Spectral gap of a quantum graph with eleven vertices and 15 wires

The wires are AC, BG, HI of length 1; AB, AD, CH, DF, EG, FG, GI of length 2; BJ, CK, DE, EH, FI of length 3. The Hamiltonian is −d²/dx², with ψ continuous and outgoing slopes that add up to zero at each vertex, so λ₁ = 0. Bound the gap λ₂. How far does it fall when a wire is cut at its midpoint?

Bounds are rounded outwards (lower ones down, upper ones up). Percentages and ratios come from the printed bounds.

Cutting BJ or CK disconnects the graph, so rearrangement compares it only with an interval of the same length 32 (Nicaise): λ₂ ≥ π²/1024 ≥ 0.00963.

From above, take ψ linear on each wire, with A = 2, B = −2, C = 5, D = −1, E = −2, F = −2, G = −2, H = 1, I = −1, J = −5, K = 12.

wire | ℓ | ∫ψ′² | ∫ψ | ∫ψ²
AB | 2 | 8 | 0 | 8/3
AC | 1 | 9 | 7/2 | 13
AD | 2 | 9/2 | 1 | 2
BG | 1 | 0 | −2 | 4
BJ | 3 | 3 | −21/2 | 39
CH | 2 | 8 | 6 | 62/3
CK | 3 | 49/3 | 51/2 | 229
DE | 3 | 1/3 | −9/2 | 7
DF | 2 | 1/2 | −3 | 14/3
EG | 2 | 0 | −4 | 8
EH | 3 | 3 | −3/2 | 3
FG | 2 | 0 | −4 | 8
FI | 3 | 1/3 | −9/2 | 7
GI | 2 | 1/2 | −3 | 14/3
HI | 1 | 4 | 0 | 1/3
all | 32 | 115/2 | −1 | 353

With its mean removed, λ₂ ≤ (115/2)/(353 − (−1)²/32) = 368/2259 ≤ 0.1630.

On all such functions, ∫ψ′² − 0.15∫ψ² has the diagonal (1.75, 1.533, 1.533, 0.9833, 0.7667, 0.9833, 2.15, 1.533, 1.533, 0.1833, 0.1833) and the off-diagonals −1.025 for ℓ = 1, −0.55 for ℓ = 2 and −0.4083 for ℓ = 3. Of its pivots 1.75, 1.36, 0.857, 0.635, 0.504, 0.258, −5.74, 1.73, 1.95, 0.074, 0.027, one is negative, so these functions' gap exceeds 0.15. The rest of a general ψ vanishes at the vertices, adds its energy without a cross term, and costs at least π²/9. By Cauchy–Schwarz, 1/λ₂ ≤ 1/0.15 + 9/π², so λ₂ ≥ 0.1319. Dividing the wires into equal elements, the same two arguments give:

length | nodes | lower | upper | width/upper | time
1 | 28 | 0.1457 | 0.1480 | 1.6% | 2 ms
1/2 | 60 | 0.14604 | 0.14660 | 0.38% | 3 ms
1/4 | 124 | 0.14612 | 0.14626 | 0.096% | 9 ms
1/8 | 252 | 0.146138 | 0.146173 | 0.024% | 40 ms

On a wire of length ℓ, a solution of energy k² is fixed by its end values, which allows an exact count. The number of levels below k² is Σ⌊kℓ/π⌋ plus the number of negative Gaussian pivots of the vertex matrix with diagonal Σ cot kℓ and off-diagonals −1/sin kℓ.

Here every kℓ is below π, so only the pivots count.

k | pivots, A to K | count
0.38228 | 4.57, 3.52, 2.21, 1.61, 1.20, 0.423, −29.7, 4.37, 4.82, 0.137, 5.3×10⁻⁵ | 1
0.38229 | 4.57, 3.52, 2.21, 1.61, 1.20, 0.422, −29.7, 4.37, 4.82, 0.137, −7.7×10⁻⁶ | 2

The count alone gives 0.1461379 ≤ λ₂ ≤ 0.1461457, and its lower bound is 15 times the first one. The elements' best lower bound is sharper, so in all 0.146138 ≤ λ₂ ≤ 0.1461457.

A cut only removes a constraint, so it cannot raise λ₂. The same count is repeated for each wire that lies on a loop.

cut | trial ψ at its vertices | new λ₂ ≥ | new λ₂ ≤ | change of midpoint
AB | 2, −2 | 0.087843 | 0.087844 | −40%
CH | 5, 1 | 0.082172 | 0.082173 | −44%
AC | 2, 5 | 0.066531 | 0.066532 | −54%
AD | 2, −1 | 0.099918 | 0.099919 | −32%
EH | −2, 1 | 0.12694 | 0.12695 | −13%
HI | 1, −1 | 0.10541 | 0.10542 | −28%
DE | −1, −2 | 0.14046 | 0.14047 | −3.9%
DF | −1, −2 | 0.12922 | 0.12923 | −12%
FI | −2, −1 | 0.14113 | 0.14114 | −3.4%
GI | −2, −1 | 0.13373 | 0.13374 | −8.5%
BG | −2, −2 | 0.066279 | 0.066280 | −55%
EG | −2, −2 | 0.12736 | 0.12737 | −13%
FG | −2, −2 | 0.14210 | 0.14211 | −2.8%

Among these, the largest fall is 55%, for BG.